Closed-form bounds for a 2×6 ladder in the Hubbard model

The 12 sites have one orbital each, and the 16 bonds are 1–2–3–4–5–6, 7–8–9–10–11–12, 1–7, 2–8, 3–9, 4–10, 5–11 and 6–12. The Hamiltonian is H = −t Σ hᵢⱼ + U Σ nᵢ↑nᵢ↓, where hᵢⱼ = Σσ (c†ᵢσ cⱼσ + h.c.) hops along a bond. Here t = 1 and U = 12, so energies are in units of t.

We bracket E₀, the lowest energy of this finite lattice model with 12 electrons, from the bond graph and its spectrum. Working figures are rounded, while bounds come from interval arithmetic.

Bounds are rounded outwards (lower ones down, upper ones up), and working figures to the nearest. Gaps and percentages come from the printed bounds.

The graph is bipartite, with the six sites 1, 3, 5, 8, 10 and 12 on one sublattice and six on the other, so by Lieb's theorem the ground state has spin 0. Its adjacency matrix A has no zero eigenvalues, and the eigenvalues are ±x, where y = x² solves y⁶ − 16y⁵ + 82y⁴ − 154y³ + 101y² − 22y + 1 = 0. So x = 2.802, 2.247, 1.445, 0.802, 0.555 and 0.247. Dropping the repulsion gives E₀ ≥ −2Σx ≥ −16.196.

Langer and Mattis's bound splits H − 36 by spin, into two copies of Tσ + 3Σsᵢ(nᵢσ − ½), where Tσ is one spin's hopping and sᵢ = 2nᵢ,−σ − 1 = ±1 is conserved. With s the diagonal matrix of those signs, each is at least −½tr√(A² + 9 − 3(As + sA)). Changing sign on one sublattice reverses only the last term, so by concavity it can be dropped:
E₀ ≥ 36 − tr√(A² + 9) ≈ 36 − 2(4.105 + 3.748 + 3.330 + 3.105 + 3.051 + 3.010) = −4.698, and the certified bound is E₀ ≥ −4.699.

Counting closed walks avoids the eigenvalues. From tr A² = 32, Jensen's inequality gives E₀ ≥ 36 − 12√(8/3 + 9) ≥ −4.988. The graph has 16 bonds, 28 two-bond paths, 50 three-bond paths, eight three-armed stars, five 4-cycles, 16 tailed 4-cycles and four 6-cycles, so tr A⁴ = 2×16 + 4×28 + 8×5 = 184 and tr A⁶ = 2×16 + 12×28 + 6×50 + 12×8 + 48×5 + 12×16 + 12×4 = 1244. The Gauss rule with these moments of y = x² has nodes at the roots of 74y² − 565y + 372, 0.728 and 6.907, with weights 8.235 and 3.765. It can only overestimate √(y + 9), whose fourth derivative is negative, so E₀ ≥ −4.701, which recovers 99% of the 0.289 that Jensen lost.

For upper bounds, let the two spins fill the negative levels of −A with opposite staggered potentials ±Δ. At Δ = 5.8, with ω = √(x² + Δ²), each eigenvalue ±x contributes −x²/ω to the hopping energy and Δ/ω to the total staggered moment.

x | eigenvalues | ω | x²/ω | Δ/ω
2.802 | 2 | 6.441 | 1.219 | 0.900
2.247 | 2 | 6.220 | 0.812 | 0.932
1.445 | 2 | 5.977 | 0.349 | 0.970
0.802 | 2 | 5.855 | 0.110 | 0.991
0.555 | 2 | 5.826 | 0.053 | 0.996
0.247 | 2 | 5.805 | 0.011 | 0.999

The hopping energy is −5.108, and the moment per site is m = 0.9647. Each site's double occupancy is (1 − mᵢ²)/4, and uneven moments only lower the total, so this spin-density wave's repulsion is at most 36(1 − m²) ≈ 2.497, and E₀ ≤ −2.611.

A product of singlets puts the two-electron ground state on 1–7, 2–8, 3–9, 4–10, 5–11 and 6–12 (6 − √40 = −0.3246 each). The other 10 bonds average to zero, so E₀ ≤ −1.947.

With the spin-density wave, −4.699 ≤ E₀ ≤ −2.611, a gap of 80% of that state's binding energy from separate sites. Redoing the closed-form constructions at other U, with Δ retuned (to 0, the free determinant, for U ≤ 1), gives:

U | E₀ ≥ | ≤ spin-density wave | ≤ product of singlets | gap to the best of these
0.5 | −14.826 | −14.695 | −10.593 | 0.89%
1 | −13.682 | −13.195 | −9.369 | 3.7%
2 | −11.854 | −10.365 | −7.416 | 14%
4 | −9.295 | −6.817 | −4.970 | 36%
8 | −6.328 | −3.820 | −2.832 | 66%
16 | −3.701 | −1.976 | −1.477 | 87%